Six strictly correlated electrons in a row of four model atoms

On a continuous line, the density ρ is a sum of normalized peaks, with weights 2 for exp(−|x|), 0.75 for exp(−2|x − 6|), 1 for exp(−1.5|x − 9|) and 2.25 for exp(−3|x − 15|). Pairs at distance d repel with w = 1/(d + 1). V is the least mean repulsion of any plan, a joint distribution of the six positions with density ρ.

Bounds on the repulsion are rounded outwards (lower ones down, upper ones up). Gaps come from the printed numbers.

Let N(x) be the mean number to the left of x. For falling, convex w, Seidl's plan is optimal (Colombo, De Pascale and Di Marino): draw t uniformly from (0, 1), and put the electrons where N(x) = t, t + 1, t + 2, t + 3, t + 4 and t + 5. It keeps the count in every interval as steady as whole numbers allow. Here the electrons' territories meet at x = 0.00, 4.32, 8.54, 14.50 and 15.04.

To bound its energy, cut t into K equal slices. Since w is convex, a pair's mean repulsion in a slice is at least w at its mean distance (Jensen), and at most the chord of w there, drawn across all distances that the positions' ranges allow (w at the least, if they are unbounded). For K = 5, with the chords from unrounded positions:
t | ranges of the positions | mean positions | repulsion ≥ | ≤
0 to 0.2 | −∞ to −1.61, 0.00 to 0.22, 4.32 to 5.69, 8.54 to 8.93, 14.50 to 14.69, 15.04 to 15.11 | −2.609, 0.107, 5.258, 8.756, 14.606, 15.075 | 2.339 | 2.518
0.2 to 0.4 | −1.61 to −0.92, 0.22 to 0.51, 5.69 to 6.03, 8.93 to 9.24, 14.69 to 14.82, 15.11 to 15.21 | −1.2231, 0.3601, 5.8760, 9.0767, 14.7597, 15.1593 | 2.541 | 2.564
0.4 to 0.6 | −0.92 to −0.51, 0.51 to 0.92, 6.03 to 6.43, 9.24 to 9.80, 14.82 to 14.91, 15.21 to 15.34 | −0.700, 0.700, 6.204, 9.482, 14.864, 15.273 | 2.588 | 2.611
0.6 to 0.8 | −0.51 to −0.22, 0.92 to 1.61, 6.43 to 7.64, 9.80 to 13.96, 14.91 to 14.98, 15.34 to 15.58 | −0.360, 1.223, 6.918, 11.259, 14.943, 15.447 | 2.555 | 2.762
0.8 to 1 | −0.22 to 0.00, 1.61 to 4.32, 7.64 to 8.54, 13.96 to 14.50, 14.98 to 15.04, 15.58 to ∞ | −0.11, 2.51, 8.18, 14.30, 15.01, 15.91 | 2.818 | 3.137

Averaging over the slices, with the last upper bound standing for V in gap/V:
K | V ≥ | V ≤ | gap/V | time
1 | 2.44 | 5.09 | 102% | 0.02 s
2 | 2.48 | 3.24 | 29% | 0.03 s
5 | 2.5682 | 2.7184 | 5.8% | 0.07 s
20 | 2.5895 | 2.6067 | 0.66% | 0.3 s
100 | 2.59137 | 2.59315 | 0.069% | 1 s
500 | 2.591573 | 2.591786 | 0.0082% | 6 s

The dual certificate is the Kantorovich potential u, whose slope at x is the leftward force from the other electrons when one is at x. With u(−∞) = 0, uncertified and from unrounded positions:
x | ρ | N(x) | the others | u′ | u
−4.5 | 0.011 | 0.011 | 0.0, 4.6, 8.6, 14.5, 15.0 | 0.05 | 0.45
−3 | 0.050 | 0.050 | 0.1, 5.0, 8.7, 14.6, 15.1 | 0.09 | 0.55
−1.5 | 0.22 | 0.223 | 0.3, 5.7, 9.0, 14.7, 15.1 | 0.16 | 0.73
0 | 1.0 | 1.000 | −12.7, 4.3, 8.5, 14.5, 15.0 | 0.05 | 1.00
1.5 | 0.22 | 1.777 | −0.3, 7.4, 13.8, 15.0, 15.5 | −0.10 | 0.84
3 | 0.052 | 1.951 | −0.1, 8.4, 14.4, 15.0, 16.0 | −0.02 | 0.76
4.5 | 0.049 | 2.008 | −4.8, 0.0, 8.6, 14.5, 15.0 | 0.01 | 0.76
6 | 0.76 | 2.378 | −1.0, 0.5, 9.2, 14.8, 15.2 | 0.04 | 0.80
7.5 | 0.12 | 2.783 | −0.2, 1.5, 13.8, 15.0, 15.5 | 0.01 | 0.84
9 | 0.75 | 3.249 | −1.4, 0.3, 5.8, 14.7, 15.1 | −0.03 | 0.85
10.5 | 0.079 | 3.697 | −0.4, 1.2, 6.8, 14.9, 15.4 | −0.0003 | 0.82
12 | 0.0088 | 3.745 | −0.3, 1.4, 7.2, 15.0, 15.5 | 0.07 | 0.86
13.5 | 0.038 | 3.762 | −0.3, 1.4, 7.3, 15.0, 15.5 | 0.24 | 1.07
15 | 3.4 | 4.875 | −0.1, 2.1, 8.1, 14.3, 15.7 | −0.03 | 1.66
16.5 | 0.038 | 5.987 | 0.0, 4.0, 8.5, 14.5, 15.0 | −0.30 | 0.98

Moving the peaks, with their shapes fixed (K = 200):
centres | V ≥ | V ≤
0, 3, 4.5, 7.5 | 3.66919 | 3.66998
0, 4.5, 6.75, 11.25 | 2.97420 | 2.97489
0, 9, 13.5, 22.5 | 2.18217 | 2.18296
0, 12, 18, 30 | 1.96526 | 1.96611